A two-dimensional donor in a disc with a magnetic field and a Robin wall: Temple and Lehmann bounds

In effective atomic units, H = ½(−i∇ + A)² − 1/r acts in the 2D continuum region r < 6, with ∂ψ/∂r = −½ψ at r = 6. The vector potential A_φ = 0.05r describes a uniform field B = 0.1. States go as e^(imφ). Enclose E, the second level with m = −2. Levels are counted within that sector.

Bounds, including intermediate ones, are rounded outwards (lower ones down, upper ones up). Gaps and percentages come from the printed numbers.

If E < ρ ≤ E₃, the third level, then (H − E)(H − ρ) ≥ 0. That gives Temple's E ≥ ⟨H⟩ − variance/(ρ − ⟨H⟩) whenever ⟨H⟩ < ρ. Here ½(m/r + A_φ)² = 2/r² − 0.1 + 0.00125r². A polynomial with two nodes whose local energy Hψ/ψ is proved to exceed 0.987 shows that E₃ does too. Rounding down, take ρ = 0.98.

Put r = 6x and write the radial function as r² f(x). On 0 < x < 1,
  Hf = [−25x f″ − 125f′ − (300 + 180x − 81x³)f]/(1800x).
The measure is x⁵ dx, and f needs f′(1) = −5f(1). The first three basis functions are
  f₁ = 6 − 5x,  Hf₁ = −(47/72)/x + 7/30 + ½x + (27/100)x² − (9/40)x³
  f₂ = 7x − 6x²,  Hf₂ = −(35/72)/x − 1/6 + (3/10)x + (3/5)x² + (63/200)x³ − (27/100)x⁴
  f₃ = 8x² − 7x³,  Hf₃ = −4/3 + (17/24)x + (11/30)x² + (7/10)x³ + (9/25)x⁴ − (63/200)x⁵
i, j | ⟨fᵢ, fⱼ⟩ | ⟨fᵢ, Hfⱼ⟩ | ⟨Hfᵢ, Hfⱼ⟩
1, 1 | 31/56 | −1573/37800 | ≈0.00887312791
1, 2 | 11/24 | −109451/4158000 | ≈0.00978987486
2, 2 | 47/120 | −6593/594000 | ≈0.0122792725
1, 3 | 7/18 | −278743/16632000 | ≈0.0106040956
2, 3 | 337/990 | −413/247104 | ≈0.0146140695
3, 3 | 199/660 | 173/21450 | ≈0.0187480493

The 2×2 secular equation ε² − 0.249987ε − 0.0342446 ≈ 0 has roots −0.098317 and 0.34831 (rounded up), so E ≤ 0.34831. Lehmann's vector, which maximizes the Temple bound, is near
  f = 11f₁ − 14f₂ = 66 − 153x + 84x²,
  Hf = −(3/8)/x + 49/10 + (13/10)x − (543/100)x² − (1377/200)x³ + (189/50)x⁴,
with ⟨H⟩ = 207149/596475 ≈ 0.3473 and variance 0.05951. Subtracting 0.05951/0.6327 ≈ 0.0941 gives E ≥ 0.2532.
The 3×3 secular equation ε³ − 1.311813ε² + 0.1872032ε + 0.03263614 ≈ 0 has roots −0.099577, 0.29307 and 1.1184 (rounded up), so E ≤ 0.29307. Lehmann's vector is near
  f = 27f₁ − 53f₂ + 23f₃ = 162 − 506x + 502x² − 161x³,
  Hf = (293/36)/x − 233/15 + (1667/120)x − (4823/300)x² − (667/100)x³ + (2259/100)x⁴ − (1449/200)x⁵,
with ⟨H⟩ = 264012/899275 ≈ 0.29358 and variance 0.001199. Subtracting 0.001199/0.6864 ≈ 0.00175 gives E ≥ 0.29183.

More polynomials close the gap, which is given relative to Δ = E₃ − E ≈ 0.694:
functions | Ritz upper | Temple with Ritz's vector | Lehmann lower | gap/Δ | seconds
2 | 0.349 | 0.253 | 0.253 | 0.14 | 0.002
3 | 0.2931 | 0.2916 | 0.2918 | 0.0019 | 0.003
4 | 0.29304 | 0.29147 | 0.29240 | 9.2e-4 | 0.004
5 | 0.2927567 | 0.2927394 | 0.2927517 | 7.2e-6 | 0.006
7 | 0.292755190 | 0.292755117 | 0.292755141 | 7.1e-8 | 0.01

At ρ = 0.98, raising the lower bound from 0.2918 to 0.292755141 closes 73% of the 3-function gap.

Local-energy bounds on the same level as the outer wall moves:
outer wall's r | lower | upper
4.2 | 0.83326 | 0.83327
5.4 | 0.40973 | 0.40974
6 | 0.29275 | 0.29276
7.8 | 0.10525 | 0.10526